Pairing of 24 active electrons in levels of a periodic 4×4 tight-binding lattice: quasi-spin bounds

The model keeps five levels at ε = 0, 2, 4, 6, 8 (in model units), with room for Ω = 1, 4, 6, 4, 1 time-reversed pairs. All 24 electrons are paired (seniority 0). With p_j pairs in level j, and S₊ = Σ S_j₊ creating a pair in any state,
H = 4 p₂ + 8 p₃ + 12 p₄ + 16 p₅ − G S₊S₋, G = 0.5.
Bound the lowest energy E in this sector.

Bounds are rounded outwards (lower ones down, upper ones up), and the terms that go into them to the safe side. Gaps come from the printed numbers, unless stated otherwise.

The levels are quasi-spins 1/2, 2, 3, 2, 1/2, with S_j₊S_j₋ = p_j(Ω_j − p_j + 1). The Fermi sea p = (1, 4, 6, 1, 0) gives E ≤ 76 − 0.5·(1·1 + 4·1 + 6·1 + 1·4) = 68.5. The total quasi-spin is ≤ 8, so its Casimir gives S₊S₋ ≤ 12·5 = 60 and E ≥ 76 − 0.5·60 = 46. The state φ that attains 60 fills each level to 3/4, and has energy (3/4)·128 − 30 ≤ 66.00.

Schur complement. The state φ draws 12 of 16 places without replacement, so its energy variance is (12·4/15)·[1280/16 − (128/16)²] ≤ 51.2. Orthogonal to φ the quasi-spin is ≤ 7, so S₊S₋ ≤ 11·4 and H ≥ 76 − 0.5·44 = 54. The lower root of (66 − E)(54 − E) = 51.2 gives E ≥ 50.66.

Pair vibrations (RPA). Close the lowest three levels, with eleven pairs and energy 64. Let b = S_j₋/√Ω_j above and S_j₊/√Ω_j below. Then b†b is at most the number of excitations and [b, b†] ≤ 1, so Bogoliubov's sum of squares for true bosons, if stable, still bounds H from below. Give the bosons the coupling 0.16, and bound the other 0.34 of G by the Casimir. The modes solve
1/z + 4/(z − 4) + 6/(z − 8) + 4/(12 − z) + 1/(16 − z) = 1/0.16.
At z = 10.745 the left side is at most 0.0931 + 0.5931 + 2.1858 + 3.1873 + 0.1903 < 1/0.16, so this chemical potential is stable, and the roots below that are ≤ 0.131, 4.56 and 9.688. Their shifts from the closed levels give the zero-point energy, and the extra pair counts at the chemical potential, so E ≥ 64 + 10.745 − (0.131 − 0) − (4.56 − 4) − (9.688 − 8) − 0.34·60 ≥ 51.96.

Two-level pieces. Write H as a sum of four pieces, each with one step of the spectrum and a share of G, so that E is at least the sum of their minima. With q pairs above level k, a piece is tridiagonal in q, for two quasi-spins that Perron–Frobenius makes maximal.
k | piece | quasi-spins | q | lowest ≥
1 | 4 q − 0.005 S₊S₋ | 1/2, 15/2 | 11 to 12 | 43.719
2 | 4 q − 0.14 S₊S₋ | 5/2, 11/2 | 7 to 11 | 21.665
3 | 4 q − 0.29 S₊S₋ | 11/2, 5/2 | 1 to 5 | −5.112
4 | 4 q − 0.065 S₊S₋ | 15/2, 1/2 | 0 to 1 | −3.178
Piece 1 has diagonal (43.72, 47.76) and off-diagonal −0.005·(√48). Shifted by −43.719, its pivots are 0.00100, 2.8 > 0.
Piece 2 has diagonal (22.4, 26.4, 30.96, 36.08, 41.76) and off-diagonal −0.14·(√160, √216, √180, √88). Shifted by −21.665, its pivots are 0.735, 0.468, 0.255, 0.595, 17 > 0.
Piece 4 has diagonal (−3.12, 0.36) and off-diagonal −0.065·(√48). Shifted by 3.178, its pivots are 0.0580, 0.041 > 0.
Summing all four, E ≥ 57.09.

Barta. No off-diagonal element of H is positive, so E is at least the least local energy Hψ/ψ of any ψ > 0. With the amplitude Π x_j^p_j on each placement of the 12 pairs, Hψ/ψ = Σ 2ε_j p_j − G[12 + (Σ p_j/x_j)(Σ (Ω_j − p_j) x_j)]. For x = 1, 0.771, 0.547, 0.296, 0.196, the five lowest of the 41 fillings p and the highest are
(1, 0, 6, 4, 1): 112 − 0.5·(12 + 30.585·3.084) ≥ 58.83
(0, 1, 6, 4, 1): 116 − 0.5·(12 + 30.882·3.313) ≥ 58.84
(1, 4, 2, 4, 1): 96 − 0.5·(12 + 28.46·2.188) ≥ 58.86
(1, 4, 3, 4, 0): 88 − 0.5·(12 + 25.187·1.837) ≥ 58.86
(1, 4, 6, 1, 0): 76 − 0.5·(12 + 20.536·1.084) ≥ 58.86
(0, 4, 6, 1, 1): 92 − 0.5·(12 + 24.638·1.888) ≥ 62.74
So E ≥ 58.83.

The projected BCS state (S₁₊ + 0.74 S₂₊ + 0.49 S₃₊ + 0.27 S₄₊ + 0.15 S₅₊)¹²|0⟩/12! has a squared norm of about 5.18×10⁻⁵, the t¹² coefficient of (1 + t) (1 + 0.5476 t)⁴ (1 + 0.2401 t)⁶ (1 + 0.0729 t)⁴ (1 + 0.0225 t). It has ⟨p⟩ ≈ 0.952, 3.66, 4.92, 2.21, 0.254 and, from unrounded values, Σ 2ε_j⟨p_j⟩ ≤ 84.6206 and ⟨S₊S₋⟩ ≥ 49.3584, so E ≤ 84.6206 − 0.5·49.3584 ≤ 59.942. Barta's least and greatest local energies Hψ/ψ for a converged ψ > 0 (41 components, 20 ms) give 59.928 ≤ E ≤ 59.929, with ⟨p⟩ ≈ 0.953, 3.66, 4.92, 2.21, 0.249. That upper bound is a gain of 8.571 on the sea, of which this projected state misses 0.15%.

The column G = 0.5 gives the gap from each lower bound above to 59.929, as a share of that gain. The other two use their own gains, and retuned, unrounded bounds.
method | G = 0.125 | G = 0.5 | G = 2 | time
Casimir | 1713% | 163% | 26% | <1 ms
Schur | 1873% | 108% | 2.4% | <1 ms
bosons | 65% | 93% | 17% | 0.1 s
two-level pieces | 115% | 33% | 2.0% | 0.2 s
Barta | 117% | 13% | 0.50% | 40 ms